Rydberg blockade on a 16-site patch of the kagome lattice, at detuning Δ = 2

16 atoms sit on a triangular grid of spacing 1 (dots are empty):
   .   .   .   .   1
 .   2   .   3   .   4
   .   5   6   7   8
 9   .  10   .  11   .
  12  13  14   .  15
 .  16   .   .   .   .
A radius of 1.9 blockades 36 pairs. No such pair may be doubly excited. In units of half the Rabi frequency, H = −Σ σˣᵢ − Δk on the allowed configurations, where k counts excited atoms and Δ = 2. Bound the lowest energy E₀.

Bounds, including those on Hψ/ψ, ⟨k⟩ and the cliques' levels, are rounded outwards (lower ones down, upper ones up). Widths come from the printed bounds.

Keeping the blockade only inside the cliques {1,4,8}, {2,5,6}, {3,7}, {9}, {10,14}, {11,15}, {12,13,16} enlarges the space, which can only lower the energy. Each clique is then a superatom whose drive grows as √size, with lowest level −(2 + √(4 + 4×3))/2 = −3, −(2 + √(4 + 4×2))/2 > −2.733 and −(2 + √(4 + 4×1))/2 > −2.415, so E₀ ≥ −3×3 − 3×2.733 − 2.415 = −19.614.

Off-diagonal elements are ≤ 0, so E₀ ≥ min Hψ/ψ for any ψ > 0 (Barta). The N(k) configurations with k excitations leave at most F(k) atoms free to be excited. Take ψ = 1.23ᵏ. Then Hψ/ψ (last column) is lowest for an excited set that leaves the most free:
k | N | such a set | its free atoms | F | −k/1.23 − 2k − 1.23F ≥
0 | 1 | {} | {1…16} | 16 | −19.68
1 | 16 | {2} | {1,3,4,7…16} | 13 | −18.81
2 | 84 | {1,15} | {2,5,6,7,9,10,12,13,14,16} | 10 | −17.93
3 | 181 | {2,3,4} | {9…16} | 8 | −18.28
4 | 175 | {2,3,4,15} | {9,10,12,13,14,16} | 6 | −18.64
5 | 84 | {2,3,4,9,10} | {11,15,16} | 3 | −17.76
6 | 21 | {2,3,4,9,10,16} | {11,15} | 2 | −19.34
7 | 2 | {2,3,4,9,10,11,16} | {} | 0 | −19.7
So this ψ gives E₀ ≥ −19.70. From above, ψ = 3ᵏ weights the rows by N×9ᵏ, mostly k = 4 (4.3%), k = 5 (18.4%), k = 6 (41.4%) and k = 7 (35.5%). The unrounded weights give ⟨k⟩ ≥ 6.069, so E₀ ≤ −(2 + 2/3)⟨k⟩ ≤ −16.18.

Now let ψ be any function of k. Barta gives E₀ ≥ −18.72 if every ratio r(k) = ψ(k+1)/ψ(k) has F(k)r(k) ≤ 18.72 − 2k − k/r(k−1). Rounding each down:
  r(0) = 18.72/16 → 1.17
  r(1) = (18.72 − 2 − 1/1.17)/13 → 1.2204
  r(2) = (18.72 − 4 − 2/1.2204)/10 → 1.3081
  r(3) = (18.72 − 6 − 3/1.3081)/8 → 1.3033
  r(4) = (18.72 − 8 − 4/1.3033)/6 → 1.2751
  r(5) = (18.72 − 10 − 5/1.2751)/3 → 1.5995
  r(6) = (18.72 − 12 − 6/1.5995)/2 → 1.4844
and finally 18.72 − 14 − 7/1.4844 ≈ 0.0043 ≥ 0. This is a tridiagonal eigenproblem with squared off-diagonals (k+1)F(k) = 16, 26, 30, 32, 30, 18, 14. Rayleigh's upper bound replaces F(k) by its mean (k+1)N(k+1)/N(k), giving 16, 2²×84/16 ≈ 21.0, 3²×181/84 ≈ 19.4, 4²×175/181 ≈ 15.5, 5²×84/175 ≈ 12.0, 6²×21/84 ≈ 9.00, 7²×2/21 ≈ 4.67.

Barta's and Rayleigh's bounds, each optimized separately, with parameters counted after symmetry and widths relative to the 3.2335 that driving provably gains below −14:
  ψ(k), from the two tridiagonal eigenvalues (7 parameters): [−18.7190, −16.2033], 78%
  a factor per excited atom (16 parameters): [−18.2460, −17.2323], 31%
  × a function of k (22 parameters, 0.1 s): [−17.7719, −17.2324], 17%
  × a factor per free atom (36 parameters, 0.4 s): [−17.2549, −17.2334], 0.66%
  × pair factors at distance 2 in the blockade graph (82 parameters, 2 s): [−17.2399, −17.2335], 0.20%
  eigenvector (all 564 configurations): [−17.2336, −17.2335]

Elsewhere ψ(k) gives [−3.45, −3.17] at Δ = −4, [−9.86, −7.66] at Δ = 0 and [−140.70, −140.23] at Δ = 20. For large Δ the ends approach −7Δ − 14/Δ and −7Δ − 4.67/Δ.